Where are the electrons of the lawrencium atom?

The lawrencium atom has 103 electrons and a fixed nucleus, with H = Σᵢ(−½∇ᵢ² − 103/rᵢ) + W (continuum, nonrelativistic, atomic units), where W sums 1/rᵢⱼ over 5253 pairs. Let n count the electrons within R of the nucleus. Bound ⟨n⟩ in an exact ground state, of energy E, for R = 0.019, 0.065, 0.17, 0.44 and 4 bohr.

Bounds are rounded outwards (lower ones down, upper ones up). The gap and percentages come from the printed numbers.

The Hartree–Fock determinant [Rn] 5f¹⁴ 6d² 7s ⁴F gives E ≤ −33557. So for any number t, a lower bound L on H + tn gives, in the ground state, t⟨n⟩ ≥ L − E ≥ L + 33557. Smearing the 103 electrons to Gaussians of width s lowers their repulsion, and their difference from a screening charge (charges q shaped like exp(−r²/a²)) has a positive Coulomb energy. Dropping that square gives Onsager's inequality W ≥ Σᵢu(rᵢ) − D, with u(r) = maxₛ[Σq erf(r/√(a² + s²))/r − 1/(√(2π)s)] and D = ΣΣqq′/√(π(a² + a′²)). That leaves independent electrons, whose lowest levels we add up. At t = 0, (q, a) = (3.9, 0.021), (15.5, 0.077), (39.1, 0.23), (41.9, 0.77) gives D ≤ 13000.93 (the unrounded sum of self-energies near 289, 1245, 2652, 910 and cross terms near 855, 745, 239, 2819, 947, 2300). At a few radii, with one term for each Gaussian and the smeared electron's self-energy last, adding the terms as rounded:

r | best s | u(r) | screened charge 103 − ru
0.01 | 0.011 | 175 + 224 + 191 + 61 − 36 = 615 | 96.9
0.03 | 0.016 | 116 + 212 + 190 + 61 − 25 = 554 | 86.4
0.1 | 0.034 | 39.0 + 140.6 + 178.7 + 61.0 − 11.7 = 407.6 | 62.2
0.3 | 0.080 | 13.0 + 51.7 + 119.7 + 58.1 − 5.0 = 237.5 | 31.8
1 | 0.27 | 3.90 + 15.50 + 39.10 + 38.42 − 1.48 = 95.44 | 7.6
3 | 1.2 | 1.30 + 5.16 + 13.03 + 13.93 − 0.33 = 33.09 | 3.7
10 | 4.2 | 0.390 + 1.549 + 3.907 + 4.186 − 0.095 = 9.937 | 3.6

Lower bounds on the filled levels of −½∇² − 103/r + u are 1s² −4703.57, 2s² −840.60, 2p⁶ −818.59, 3s² −221.65, 3p⁶ −210.08, 3d¹⁰ −187.90, 4s² −59.98, 4p⁶ −54.31, 4d¹⁰ −43.53, 4f¹⁴ −28.35, 5s² −13.86, 5p⁶ −11.45, 5d¹⁰ −7.07, 6s² −2.28, 5f¹⁴ −1.68, 6p⁶ −1.67, 6d³ −0.86, so E ≥ −21068.48 − 13000.93 ≥ −34070. That gap, 513 or 1.5% of the upper bound's size, gets divided by t, so t can't be small, while a large t distorts the atom.

The term tn is a barrier of radius R for t > 0, which bounds the count from below, and a well for t < 0, which bounds it from above. The screening is refitted each time. The table has the best t tried from a round series, and, if that gives information, a smaller and a larger one.

R | t | L | count
0.019 | 1000 | −32195 | ≥ 1.3
0.019 | 2000 | −30494 | ≥ 1.5
0.019 | 5000 | −26670 | ≥ 1.3
0.019 | −1000 | −36131 | ≤ 2.6
0.019 | −2000 | −38403 | ≤ 2.5
0.019 | −5000 | −47092 | ≤ 2.8
0.065 | 200 | −32149 | ≥ 7.0
0.065 | 500 | −29596 | ≥ 7.9
0.065 | 1000 | −26438 | ≥ 7.1
0.065 | −200 | −36179 | ≤ 13.2
0.065 | −500 | −39762 | ≤ 12.5
0.065 | −1000 | −47005 | ≤ 13.5
0.17 | 70 | −32134 | ≥ 20.3
0.17 | 150 | −30116 | ≥ 22.9
0.17 | 300 | −27144 | ≥ 21.3
0.17 | −70 | −36192 | ≤ 37.7
0.17 | −150 | −38906 | ≤ 35.7
0.17 | −300 | −44793 | ≤ 37.5
0.44 | 30 | −32312 | ≥ 41.5
0.44 | 70 | −30266 | ≥ 47.0
0.44 | 150 | −27485 | ≥ 40.4
0.44 | −20 | −35301 | ≤ 87.2
0.44 | −50 | −37279 | ≤ 74.5
0.44 | −100 | −41341 | ≤ 77.9
4 | 20 | −32325 | ≥ 61.6
4 | 50 | −30215 | ≥ 66.8
4 | 100 | −27320 | ≥ 62.3
4 | −700 | −106170 | ≤ 103.8 (no information)

For the barrier of height 150 and radius 0.17, (q, a) = (3.4, 0.02), (11.8, 0.068), (41.8, 0.25), (43.2, 0.8) gives D ≤ 11547.20 and, per electron, the lower bounds 1s² −4605.45, 2s² −734.49, 2p⁶ −714.26, 3s² −164.87, 3p⁶ −146.77, 3d¹⁰ −109.26, 4s² −50.58, 4p⁶ −44.67, 4d¹⁰ −34.38, 4f¹⁴ −28.16, 5s² −12.40, 5p⁶ −10.10, 5d¹⁰ −6.25, 6s² −2.24, 5f¹⁴ −2.00, 6p⁶ −1.66, 6d³ −0.92, so H + tn ≥ −18568.72 − 11547.20 ≥ −30116. Hence ⟨n⟩ ≥ (−30116 + 33557)/150 ≥ 22.9. Keeping the screening of t = 0 would give only 21.9.

For the well of depth 150 and radius 0.17, (q, a) = (4.9, 0.024), (28.3, 0.1), (31.5, 0.26), (35.5, 0.76) gives D ≤ 14885.63 and, per electron, the lower bounds 1s² −4799.29, 2s² −940.50, 2p⁶ −916.80, 3s² −299.87, 3p⁶ −294.00, 3d¹⁰ −282.08, 4s² −60.79, 4p⁶ −54.65, 4f¹⁴ −53.45, 4d¹⁰ −44.84, 5s² −12.82, 5p⁶ −10.44, 5d¹⁰ −6.65, 5f¹⁴ −2.62, 6s² −2.22, 6p⁶ −1.65, 6d³ −0.92, so H + tn ≥ −24019.66 − 14885.63 ≥ −38906. Hence ⟨n⟩ ≤ (−38906 + 33557)/(−150) ≤ 35.7. Keeping the screening of t = 0 would give only 37.0.

Taking the best rows, and that the count lies between 0 and 103:

R | subshells with ⟨r⟩ < R | determinant's count | certified count | enclosed charge 103 − ⟨n⟩
0.019 | 1s | 2.0 | 1.5 to 2.5 | 100.5 to 101.5
0.065 | 1s 2s 2p | 10.0 | 7.9 to 12.5 | 90.5 to 95.1
0.17 | 1s 2s 2p 3s 3p 3d | 28.5 | 22.9 to 35.7 | 67.3 to 80.1
0.44 | 1s 2s 2p 3s 3p 3d 4s 4p 4d 4f | 59.8 | 47.0 to 74.5 | 28.5 to 56.0
4 | 1s 2s 2p 3s 3p 3d 4s 4p 4d 4f 5s 5p 5d 5f 6s 6p 6d | 102.0 | 66.8 to 103.0 | 0.0 to 36.2

The intervals span 50%, 46%, 45%, 46% and 35% of the determinant's counts. On average at most 36.2 electrons lie beyond 4 bohr.